CN¹²⁺ at a bond length of 2, lowest δ state: a lower bound from the local energy, built term by term

An electron moves around two fixed nuclei on the z axis: A, of charge 7, at z = −1, and B, of charge 6, at z = 1. Its distances are a from A and b from B. E is the lowest level with angular momentum 2 about the z axis. In atomic units, without the constant Coulomb energy between A and B,
  H = −∇²/2 + V, with V = −7/a − 6/b.
A large variational calculation gives E ≈ −5.60407 (computed), and the continuum for this symmetry starts at 0. The task is to prove a lower bound without a basis set.

Use the prolate spheroidal coordinates λ = (a + b)/2 and μ = (a − b)/2, and let p = λ² − μ², so that λ ≥ 1, −1 ≤ μ ≤ 1 and V = μ/p − 13λ/p. The lowest state is unique and has no nodes beyond those that its symmetry forces, so it is χ times a function of λ and μ, where χ = (x + iy)². As ∇²χ = 0, ∇²(χf) = χΔf, where Δf = ∇²f + 2∇χ·∇f/χ. Then
  |∇λ|² = (λ² − 1)/p, |∇μ|² = (1 − μ²)/p, ∇λ·∇μ = 0, Δλ = 6λ/p, Δμ = −6μ/p.

The local energy of φ = χ exp(−S) is
  W = Hφ/φ = V + ΔS/2 − |∇S|²/2.
For any state ψ of this form, integration by parts gives ⟨ψ|H − W|ψ⟩ = ∫|∇ψ − ψ∇φ/φ|²/2 ≥ 0, so E ≥ inf W (Barta's inequality). Here S must be finite inside the region. It may have cusps, but no kink across a surface, which would add a delta function to W. W is concave in the coefficients of S, so optimizing them is a convex problem with one constraint for each configuration, and only a few constraints are active. Adding a multiple of f to S changes W at the rate Δf/2 − ∇S·∇f. It can raise the best bound by at most its coefficient times the sum of these rates, weighted by the active constraints' Lagrange multipliers. Limits are for ε → 0⁺. Where W diverges, the constraint is that its leading coefficient is not negative, and the rates are those of that coefficient. The rates use the printed coefficients. Multipliers and optimized values are only computed. The multipliers add up to 1, apart from those where W diverges, and negligible ones are left out. “Proved” means that W ≥ the bound, with its denominators cleared, was verified rigorously for all configurations by Bernstein subdivision. Proved bounds are rounded down, and the gaps and their percentages come from the bounds and E as printed.

Start with S = αλ + βμ, for which
  W = −α²(λ² − 1)/(2p) − β²(1 − μ²)/(2p) + (3α − 13)λ/p + (1 − 3β)μ/p.
With β = 0.33 and α = 4.34, E ≥ −9.5 is proved, which leaves a gap of 3.9 to the computed E.
At the optimum, the active constraints are:
  (1) λ = 3, μ = 1 (on the axis, 2.0 from B): W = −α²/2 + 9α/8 − 3β/8 − 19/4, multiplier 1
  (2) λ = 1, μ = ε − 1 (at A): εW → 3α/2 + 3β/2 − 7, multiplier 1.2
  (3) λ = 1 + ε, μ = 1 (at B): εW → 3α/2 − 3β/2 − 6, multiplier 0.94
Constraint (1) lies on μ = 1, where
  W = −α²/2 + (1 − 3β)/(λ² − 1) + (3α − 13)λ/(λ² − 1).

Each new term comes from a scan of simple ones, with constants sized from the variational wave function. Every candidate in turn is added, with all the coefficients roughly optimized, and one is picked by how much of the gap it closes, with a penalty for a long Δf. The other candidates shown are sampled afterwards, favouring those that gain, but leaving out any that beat it or nearly tie. Pairs of the candidates shown are tried too, though some may be skipped. A pair is kept only if it looks clearly better than those tried that include the term picked and have no tiny coefficient. The search also tries dropping a term that it added earlier, or changing any constant in it. These tries are reported only when they are adopted.

Round 1. About 45 candidates are tried for a term γf, including these:
  f = μ⁴, Δf = 12(μ² − 3μ⁴)/p.
  f = ln(4 − μ), Δf = (6μ/(4 − μ) − (1 − μ²)/(4 − μ)²)/p.
  f = μ²/(0.5 + μ²), Δf = (2(1 − 7μ²)/(0.5 + μ²) + 2(11μ⁴ − 5μ²)/(0.5 + μ²)² + 8(μ⁴ − μ⁶)/(0.5 + μ²)³)/p.
  f = ln(0.5 + μ²), Δf = (2(1 − 7μ²)/(0.5 + μ²) + 4(μ⁴ − μ²)/(0.5 + μ²)²)/p.
  f = ln(λ² + μ²), Δf = 2(2 + 5λ² + 5μ²)/(λ² + μ²)².
  f = μ/(5 + λ), Δf = (−6μ/(5 + λ) − 6λμ/(5 + λ)² + 2μ(λ² − 1)/(5 + λ)³)/p.
With all the coefficients optimized again:
  f | rates at (1), (2), (3) | weighted sum | best γ | bound
  μ⁴ | −1.5, −6, −6 | −14 | −0.82 | −6.16
  ln(4 − μ) | 0.13, −0.3, 0.5 | 0.24 | 29 | −5.69
  μ²/(0.5 + μ²) | −0.17, −0.67, −0.67 | −1.6 | −2.0 | −6.94
  ln(0.5 + μ²) | −0.5, −2, −2 | −4.8 | −0.99 | −6.05
  ln(λ² + μ²) | −2.1, 0, 0 | −2.1 | no gain (meaning under about 1% of what is left to gain)
  μ/(5 + λ) | 0.0053, 0.29, −0.29 | 0.081 | no gain
Keep ln(4 − μ), so that S = αλ + βμ + γ ln(4 − μ).
With γ = 30, β = 8.01 and α = 3, E ≥ −5.691 is proved, which leaves a gap of 0.087.
At the optimum, the active constraints are:
  (1) λ = 1.62, μ = −0.55 (1.1 from A): multiplier 0.58
  (2) λ = 1.62, μ = 0.42 (1.2 from B): multiplier 0.42

Round 2. About 40 candidates are tried for a term δf, including these:
  f = μ⁵, Δf = 10(2μ³ − 5μ⁵)/p.
  f = μ³, Δf = 6(μ − 4μ³)/p.
  f = λ/(5 + λ), Δf = (6λ/(5 + λ) + 2(1 − 4λ²)/(5 + λ)² + 2(λ³ − λ)/(5 + λ)³)/p.
  f = λ/(2 + λ), Δf = (6λ/(2 + λ) + 2(1 − 4λ²)/(2 + λ)² + 2(λ³ − λ)/(2 + λ)³)/p.
  f = ln(10 + λ²), Δf = (2(7λ² − 1)/(10 + λ²) + 4(λ² − λ⁴)/(10 + λ²)²)/p.
With all the coefficients optimized again:
  f | rates at (1), (2) | weighted sum | best δ | bound
  μ⁵ | −0.37, 0.19 | −0.13 | −0.028 | −5.685
  μ³ | −0.24, 0.22 | −0.047 | no gain
  λ/(5 + λ) | −0.013, −0.012 | −0.013 | −3.2 | −5.650
  λ/(2 + λ) | −0.030, −0.029 | −0.030 | −2.0 | −5.632
  ln(10 + λ²) | 0.031, 0.029 | 0.030 | 1.8 | −5.633
Keep λ/(2 + λ), so that S = αλ + βμ + γ ln(4 − μ) + δλ/(2 + λ).
With δ = −1.97, γ = 29, β = 7.76 and α = 3.275, E ≥ −5.633 is proved, which leaves a gap of 0.029.
At the optimum, the active constraints are:
  (1) λ = 1.48, μ = −0.55 (0.93 from A): multiplier 0.398
  (2) λ = 1.47, μ = 0.41 (1.1 from B): multiplier 0.35
  (3) λ = 2.56, μ = −0.55 (2.0 from A): multiplier 0.25
  (4) λ = 2.5, μ = 0.4 (2.1 from B): multiplier 0.002

Round 3. About 35 candidates are tried for a term ηf, including these:
  f = μ⁴/λ², Δf = 6(2μ²/λ² − μ⁴/λ⁴ − 7μ⁴/λ²)/p.
  f = μ²/(0.5 + μ²).
  f = ln(0.5 + μ²).
  f = ln(0.5 + λ + μ), Δf = (6(λ − μ)/(0.5 + λ + μ) + (μ² − λ²)/(0.5 + λ + μ)²)/p.
With all the coefficients optimized again:
  f | rates at (1), (2), (3), (4) | weighted sum | best η | bound
  μ⁴/λ² | 0.20, 0.13, 0.042, 0.021 | 0.14 | 0.025 | −5.6282
  μ²/(0.5 + μ²) | −0.45, −0.45, −0.14, −0.14 | −0.37 | −0.049 | −5.6162
  ln(0.5 + μ²) | −0.38, −0.28, −0.12, −0.082 | −0.28 | −0.078 | −5.6125
  ln(0.5 + λ + μ) | 0.35, −0.084, −0.64, −0.51 | −0.051 | no gain
Keep ln(0.5 + μ²), so that S = αλ + βμ + γ ln(4 − μ) + δλ/(2 + λ) + η ln(0.5 + μ²).
With η = −0.08, δ = −1.99, γ = 24.8, β = 6.7283 and α = 3.2686, E ≥ −5.6128 is proved, which leaves a gap of 0.0087.
At the optimum, the active constraints are:
  (1) λ = 1.47, μ = −0.02 (1.5 from A): multiplier 0.39
  (2) λ = 1.48, μ = −0.7 (0.78 from A): multiplier 0.22
  (3) λ = 1.47, μ = 0.45 (1.0 from B): multiplier 0.15
  (4) λ = 2.55, μ = 0.45 (2.1 from B): multiplier 0.13
  (5) λ = 2.6, μ = −0.7 (1.9 from A): multiplier 0.11

Round 4. About 30 candidates are tried for a term ζf, including these:
  f = 1/(2 − μ), Δf = (2(1 − μ²)/(2 − μ)³ − 6μ/(2 − μ)²)/p.
  f = μ⁶, Δf = 6(5μ⁴ − 11μ⁶)/p.
  f = 1/(1.5 − μ), Δf = (2(1 − μ²)/(1.5 − μ)³ − 6μ/(1.5 − μ)²)/p.
  f = ln(λ² + μ²).
  f = ln(0.2 + μ²), Δf = (2(1 − 7μ²)/(0.2 + μ²) + 4(μ⁴ − μ²)/(0.2 + μ²)²)/p.
With all the coefficients optimized again:
  f | rates at (1), (2), (3), (4), (5) | weighted sum | best ζ | bound
  1/(2 − μ) | −0.0012, 0.12, −0.12, −0.036, 0.033 | 0.0069 | 0.66 | −5.6097
  μ⁶ | 0.0000011, 0.31, 0.19, 0.059, 0.084 | 0.11 | 0.0075 | −5.6117
  1/(1.5 − μ) | 0.031, 0.19, −0.14, −0.044, 0.051 | 0.033 | 0.15 | −5.6089
  ln(λ² + μ²) | 0.599, 0.116, 0.363, −1.25, −1.28 | 0.010 | no gain
  ln(0.2 + μ²) | 2.3, −1.7, −1.2, −0.38, −0.47 | 0.24 | 0.015 | −5.6105
Keep 1/(1.5 − μ), so that S = αλ + βμ + γ ln(4 − μ) + δλ/(2 + λ) + η ln(0.5 + μ²) + ζ/(1.5 − μ).
With ζ = 0.15, η = −0.077, δ = −1.99, γ = 25.86, β = 6.9384 and α = 3.267, E ≥ −5.609 is proved, which leaves a gap of 0.0049.
At the optimum, the active constraints are:
  (1) λ = 1.48, μ = −0.08 (1.4 from A): multiplier 0.362
  (2) λ = 1.48, μ = −0.63 (0.85 from A): multiplier 0.25
  (3) λ = 2.57, μ = −0.63 (1.9 from A): multiplier 0.24
  (4) λ = 1.47, μ = 0.55 (0.92 from B): multiplier 0.14
  (5) λ = 2.6, μ = 1 (on the axis, 1.6 from B): multiplier 0.008

Round 5. Try other constants in the term ln(0.5 + μ²), written as ln(k + μ²):
  k = 0.1: −5.6167
  k = 0.2: −5.6132
  k = 1: −5.6076
Keep k = 1, so that S = αλ + βμ + γ ln(4 − μ) + δλ/(2 + λ) + η ln(1 + μ²) + ζ/(1.5 − μ).
With ζ = 0.1, η = −0.25, δ = −1.99, γ = 22.04, β = 6.001 and α = 3.2665, E ≥ −5.6078 is proved, which leaves a gap of 0.0037.
At the optimum, the active constraints are:
  (1) λ = 1.47, μ = −0.25 (1.2 from A): multiplier 0.42
  (2) λ = 2.56, μ = −0.25 (2.3 from A): multiplier 0.21
  (3) λ = 1.48, μ = −0.7 (0.78 from A): multiplier 0.19
  (4) λ = 1.47, μ = 0.59 (0.88 from B): multiplier 0.13
  (5) λ = 2.6, μ = 0.6 (2.0 from B): multiplier 0.05

Round 6. About 25 candidates are tried for a term κf, including these:
  f = μ²/(0.05 + μ²), Δf = (2(1 − 7μ²)/(0.05 + μ²) + 2(11μ⁴ − 5μ²)/(0.05 + μ²)² + 8(μ⁴ − μ⁶)/(0.05 + μ²)³)/p.
  f = μ⁴/λ².
  f = μ⁵.
  f = μ³.
  f = ln(5 + λ + μ), Δf = (6(λ − μ)/(5 + λ + μ) + (μ² − λ²)/(5 + λ + μ)²)/p.
  f = ln(1.3 + μ), Δf = ((μ² − 1)/(1.3 + μ)² − 6μ/(1.3 + μ))/p.
With all the coefficients optimized again:
  f | rates at (1), (2), (3), (4), (5) | weighted sum | best κ | bound
  μ²/(0.05 + μ²) | −2.0, −0.65, −0.32, −0.57, −0.15 | −1.1 | −0.00033 | −5.6072
  μ⁴/λ² | 0.080, 0.0094, −0.054, 0.061, 0.034 | 0.035 | 0.0039 | −5.6075
  μ⁵ | −0.071, −0.023, −0.11, 0.27, 0.071 | −0.017 | no gain
  μ³ | −0.35, −0.11, 0.49, −0.17, −0.061 | −0.10 | −0.013 | −5.6069
  ln(5 + λ + μ) | 0.0519, −0.211, 0.213, −0.0415, −0.224 | 0.0014 | no gain
  ln(1.3 + μ) | −0.27, −0.088, 0.86, −0.46, −0.13 | −0.035 | −0.011 | −5.6073
Keep μ³, so that S = αλ + βμ + γ ln(4 − μ) + δλ/(2 + λ) + η ln(1 + μ²) + ζ/(1.5 − μ) + κμ³.
With κ = −0.012, ζ = 0.14, η = −0.214, δ = −2, γ = 23.625, β = 6.3818 and α = 3.2673, E ≥ −5.6071 is proved, which leaves a gap of 0.0030.
The search went further, but those steps are left out, as each gained little or was not proved.

In all, S = 3.2673λ + 6.3818μ + 23.625 ln(4 − μ) − 2λ/(2 + λ) − 0.214 ln(1 + μ²) + 0.14/(1.5 − μ) − 0.012μ³
gives E ≥ −5.6071. The gap is 0.078% of the first one, and 0.054% of the binding energy. Optimized, all the terms give −5.6069, and leaving out one that was added earlier would give:
  without ln(4 − μ): −5.625
  without λ/(2 + λ): −5.663
  without ln(1 + μ²): −5.6200
  without 1/(1.5 − μ): −5.6087